Contact forces on a line: energy bounds for AAABC with masses 1 : 2 : 2

Particles on a continuous line, at zero total momentum, have H = Σpᵢ²/2mᵢ − Σgᵢⱼ δ(xᵢ − xⱼ), with ħ = 1, masses m_A = 1, m_B = 2 and m_C = 2, and couplings g_AA = 1, g_AB = 4, g_AC = −1 and g_BC = 4. Like particles are bosons. Bound the bottom E of the spectrum of AAABC, and test its stability.

Bounds given as decimals are rounded outwards (lower ones down, upper ones up), and decimal values of ε down. Percentages come from the printed numbers.

Pairs. If the kinetic energy is shared out as Σaᵢⱼpᵢⱼ², with pᵢⱼ conjugate to xᵢ − xⱼ, each attractive pair contributes at least −g²/4a. With μ the reduced mass, the naive a = 1/(8μ) drops the pairs' overall motion, and Hall and Post's a = (mᵢ + mⱼ)/(2μΣm) does not. Their optimized version also mixes spectators' momenta into each pᵢⱼ (particles are numbered alphabetically). Percentages are gaps to the best upper bound, relative to its size.
The attractive pairs AA, AB and BC get a = (1/4, 3/16, 1/8) and E ≥ 3 × (−1) + 3 × (−64/3) − 32 = −99 (295%), or a = (2/7, 9/28, 2/7) and E ≥ 3 × (−7/8) + 3 × (−112/9) − 14 = −1295/24 (115%). With p₁₂ = (p₁ − p₂)/2, p₁₄ = (p₁ − p₄)/2 − (53/180)(p₂ + p₃) − (61/180)p₅ and p₄₅ = (p₄ − p₅)/2 + (27/112)(p₁ + p₂ + p₃), the shares can be a = (0.17704, 0.58181, 0.45468), rounded down, and E ≥ −33.66 (34%).

Orderings. Cut space into the orderings of the particles, and split each contact's g into shares y and y′ for the two orderings that meet there. In one ordering, give the particles numbers u that step up by y from left to right. Completing the squares |∂ᵢΨ + 2mᵢuᵢΨ|², with Σmu shifted to 0, absorbs those shares and leaves the energy ε = −2[Σmu² − (Σmu)²/Σm], so E ≥ min ε. One choice is y = g/2. Another is Barta's, 2mᵢuᵢ = −∂ᵢ ln ψ for ψ = exp(−Σκᵢⱼ|xᵢ − xⱼ|) with κ = μg, and then ε is ψ's local energy. Mirror images are counted together.
Here κ = 1/2 (AA), 8/3 (AB), −2/3 (AC) and 4 (BC).
ordering | ε for y = g/2 | 2mu from ψ | its ε
AAABC | −51 | −3, −2, −1, 4, 2 | −12
AAACB | −87/7 | −3, −2, −1, −6, 12 | −52
AABAC | −262/7 | −3, −2, −4/3, 13/3, 2 | −52/3
AABCA | −285/7 | −3, −2, −4/3, 10/3, 3 | −128/9
AACAB | −52/7 | −3, −2, −14/3, −7/3, 12 | −152/3
AACBA | −195/7 | −3, −2, −14/3, 20/3, 3 | −248/9
ABAAC | −227/7 | −3, −20/3, 10/3, 13/3, 2 | −284/9
ABACA | −157/7 | −3, −20/3, 10/3, 10/3, 3 | −256/9
ACAAB | −87/7 | −3, −10/3, −10/3, −7/3, 12 | −464/9
BAAAC | −132/7 | −12, 7/3, 10/3, 13/3, 2 | −164/3
Halving is limited by AAABC, where u = (0, 1/2, 1, 3, 5) and E ≥ −2[277/4 − (35/2)²/7] = −51 (103%). Barta's choice is limited by BAAAC, and gives E ≥ −164/3 (118%).

Best shares. Maximizing min ε, with y + y′ ≥ g at each contact, is a convex problem, whose solution is rounded here. The last column compares its multipliers with the orderings' probabilities in the best one-term trial state, each rounded so that they add up to 1.
ordering | y | ε | probability
AAABC | 0.5, 0.5, 1.73, 0.83 | −26.37 | 0.122 / 0.162
AAACB | 0.5, 0.5, −0.85, 3.17 | −26.33 | 0.090 / 0.055
AABAC | 0.5, 1.6, 2.27, −1.53 | −26.44 | 0.149 / 0.169
AABCA | 0.5, 1.15, 1.64, 0.53 | −26.26 | 0.122 / 0.159
AACAB | 0.5, −0.18, −0.15, 3.11 | −26.31 | 0.056 / 0.043
AACBA | 0.5, −0.15, 2.36, 0.89 | −26.45 | 0.114 / 0.120
ABAAC | 1.28, 2.4, 0.5, −1.45 | −26.35 | 0.130 / 0.110
ABACA | 0.99, 2.85, −0.85, 0.45 | −26.48 | 0.096 / 0.104
ACAAB | 0.36, −0.82, 0.5, 3.01 | −26.46 | 0.049 / 0.038
BAAAC | 2.72, 0.5, 0.5, −1.36 | −26.41 | 0.072 / 0.040
So E ≥ −26.48, and with six decimals in y, E ≥ −26.39 (5.2%, 0.07 s).

Upper bounds. The state exp(−Σ c × gap between neighbours) is continuous if each rate c depends only on the two groups that the gap separates, and an ordering then has weight Π1/c, as does its mirror image.
Barta's ψ has c = 3 (A|AABC), 12 (B|AAAC), 2 (C|AAAB), 5 (AA|ABC), 29/3 (AB|AAC), 19/3 (AC|AAB) and 6 (BC|AAA), and the weighted mean of its ε gives E ≤ −22.96. Rates (3.6, 10, 3.4, 6.1, 9.3, 7, 7.3) give −24.57, and a sum of six such terms gives −25.08 (9.8 s).

Result. The same method bounds the fragments, whose energies are the break-up thresholds. For the whole cluster, −26.39 ≤ E ≤ −25.08. The thresholds obey E(AAAB) ≥ −21.85, E(AABC) ≥ −18.52, E(ABC) + E(AA) ≥ −12.75 and E(AAB) + E(AC) ≥ −12.55, and the rest are no lower than the last, so AAABC is stable by at least 3.2.